Young-diagram inequalities for an SU(3) strip with three sites, two triangles and one pendant site per cell

For each n ∈ ℤ, the sites aₙ, bₙ and cₙ have three states (colours), P swaps two sites, and

H = Σₙ [P(aₙ, bₙ) + P(aₙ, aₙ₊₁) + P(aₙ, bₙ₊₁) + P(bₙ, aₙ₊₁) + P(bₙ, cₙ)].

Bound the ground-state energy per cell, e, in exact rationals.

Bounds and percentage ranges are rounded outwards (lower ends down, upper ends up), but values after ≈ are rounded to the nearest. The gap and percentages come from the printed bounds.

Averaged over n, let x = ⟨P(aₙ, bₙ)⟩, y = ⟨P(aₙ, aₙ₊₁)⟩, z = ⟨P(aₙ, bₙ₊₁) + P(bₙ, aₙ₊₁)⟩/2 and u = ⟨P(bₙ, cₙ)⟩, so that e = x + y + 2z + u. A block here is two groups of sites, with one coupling inside each and one between them. The sum P(A) of all swaps in a group equals Σ(column − row) over the boxes of its Young diagram, which has at most three rows and is written by row lengths. The swaps across are P(A; B) = P(A ∪ B) − P(A) − P(B), and α⊗β → γ gives the diagrams of A, B and A ∪ B. A block's lowest level, averaged over its images under the lattice's symmetries, is a linear inequality on the means, and a linear program combines these.

Single bonds give x ≥ −1, y ≥ −1, z ≥ −1 and u ≥ −1, so e ≥ −1 − 1 − 2 − 1 = −5. Such blocks of three gain nothing in x, y, z and u alone.

Blocks of four sites:
- P(a₁, a₂; b₁, b₂) is least for [11]⊗[2] → [211], at −2 + 1 − 1 = −2, tied with [2]⊗[11] → [211] and [2]⊗[2] → [22], so x + z ≥ −1 (the last optimum had −2).
- P(a₁, a₃; a₂, b₂) is least for [11]⊗[2] → [211], at −2 + 1 − 1 = −2, tied with [2]⊗[11] → [211] and [2]⊗[2] → [22], so y + z ≥ −1 (was −2).
Then e = (x + z) + (y + z) + u ≥ −1 − 1 − 1 = −3. An optimal point is x = −2/3, y = −2/3, z = −1/3, u = −1.

Blocks of five sites:
- P(a₁, b₁, b₂, a₃; a₂) is least for [22]⊗[1] → [221], at −2 − 0 = −2, tied with [31]⊗[1] → [311], so x + 2y + z ≥ −2 (was −7/3).
- P(a₁, a₂, c₂, a₃; b₂) is least for [22]⊗[1] → [221], at −2 − 0 = −2, tied with [31]⊗[1] → [311], so x + 2z + u ≥ −2 (was −7/3).
Then e = (1/3)(x + 2y + z) + (2/3)(x + 2z + u) + (1/3)(y + z) + (1/3)u ≥ −2/3 − 4/3 − 1/3 − 1/3 = −8/3 ≈ −2.6667. An optimal point is x = −1/3, y = −2/3, z = −1/3, u = −1.

Blocks of six sites:
- P(a₁, b₁, b₂, a₃, b₃; a₂) is least for [32]⊗[1] → [321], at 0 − 2 = −2, tied with [41]⊗[1] → [411], so x + 2y + 2z ≥ −2 (was −7/3).
Then e = (1/2)(x + 2y + 2z) + (1/2)(x + 2z + u) + (1/2)u ≥ −1 − 1 − 1/2 = −5/2 = −2.5. An optimal point is x = −1, y = −1/2, z = 0, u = −1.

Bring in the uncoupled p = ⟨P(aₙ, cₙ₊₁) + P(cₙ, aₙ₊₁)⟩/2, q = ⟨P(aₙ, cₙ)⟩ and r = ⟨P(aₙ, aₙ₊₂)⟩, which must cancel in the end:
- 3P(a₂, c₂, a₃; a₁, b₂) + P(a₂, c₂, a₃) + 3P(a₁, b₂) is least for [21]⊗[11] → [221], at 3(−2 − 0 + 1) + 0 + 3×(−1) = −6, tied with [21]⊗[2] → [221] and [3]⊗[11] → [311], so 3x + 4y + 6z + 3u + 4p + q + 3r ≥ −6.
- 3P(a₁, c₂, a₃; a₂, b₂) + P(a₁, c₂, a₃) + 3P(a₂, b₂) is least for [21]⊗[11] → [221], at 3(−2 − 0 + 1) + 0 + 3×(−1) = −6, tied with [21]⊗[2] → [221] and [3]⊗[11] → [311], so 3x + 6y + 6z + 3u + 2p + 3q + r ≥ −6.
- 2P(a₁, c₁; b₁) − P(a₁, c₁) is least for [11]⊗[1] → [111], at 2(−3 + 1) − (−1) = −3, tied with [2]⊗[1] → [21], so 2x + 2u − q ≥ −3.
- P(a₁, b₁, c₁, a₃, b₃; a₂) is least for [32]⊗[1] → [321], at 0 − 2 = −2, tied with [41]⊗[1] → [411], so 2y + 2z + p ≥ −2.
- 3P(a₁, c₂, a₃; b₂) − P(a₁, c₂, a₃) is least for [21]⊗[1] → [211], at 3(−2 − 0) − 0 = −6, tied with [3]⊗[1] → [31], so 6z + 3u − 2p − r ≥ −6.
Then e = (9/31)(x + 2y + 2z) + (1/62)(3x + 4y + 6z + 3u + 4p + q + 3r) + (3/62)(3x + 6y + 6z + 3u + 2p + 3q + r) + (6/31)(x + 2z + u) + (5/31)(2x + 2u − q) + (1/31)(2y + 2z + p) + (3/31)(6z + 3u − 2p − r) ≥ −18/31 − 3/31 − 9/31 − 12/31 − 15/31 − 2/31 − 18/31 = −77/31 ≈ −2.4839. An optimal point is x = −3/31, y = −15/31, z = −29/62, u = −30/31, p = −3/31, q = 27/31, r = 15/31.

All two-group blocks of up to six among nine consecutive sites (ordered a₁, b₁, c₁, a₂, …), with 18 unknowns, stay at −77/31. The uncoupled p, q and r were picked with hindsight, by trying subsets of the means in this program's certificate.

From above, take products of antisymmetrized blocks. A swap is −1 inside one, and between blocks its mean is the chance of equal colours. Periods of 1, 2, 3 and 4 cells were searched.
- Single sites, repeated every two cells: give colour 1 to a₁, c₁, c₂, colour 2 to b₁, b₂ and colour 3 to a₂. Then x = 0, y = 0, z = 0 and u = 0, so e ≤ 0.
- Pairs, repeated every four cells: antisymmetrize a₁a₂ in colours {1, 2}, b₁c₁ in colours {1, 3}, b₂c₂ in colours {1, 3}, a₃a₄ in colours {2, 3}, b₃c₃ in colours {1, 3} and b₄c₄ in colours {1, 3}. Then x = 1/4, y = (−2×1 + 2×1/4)/4 = −3/8, z = 1/4 and u = −1, so e ≤ −5/8 = −0.625.
- Up to three sites, repeated every cell: antisymmetrize a₁b₁c₁ in a singlet. Then x = −1, y = 1/3, z = 1/3 and u = −1, so e ≤ −1.

Numerically, weighted clusters of 9 sites certify e ≥ −2.175 (0.8 s for the best cluster tried), and a matrix-product state of bond dimension 32 certifies e ≤ −1.786 (2 s). The gap between the rational bounds −77/31 and −1 is 1.48, about 43% of the best upper bound's depth below the infinite-temperature energy of 5/3. By the numerical bounds, the rational lower bound's own error is 20 to 48% of that gap.

The matrix-product state has x = −0.187, y = −0.325, z = −0.277, u = −0.720, p = 0.077, q = 0.763 and r = 0.667 (uncertified).

With coupling J on the u bonds, e = x + y + 2z + Ju. Leaving out the uncoupled pairs, the inequalities above give:

J | optimal x, y, z, u | e ≥
0 to 1/2 | 0, 0, −1, 0 | −2
1/2 to 4 | −1, −1/2, 0, −1 | −3/2 − J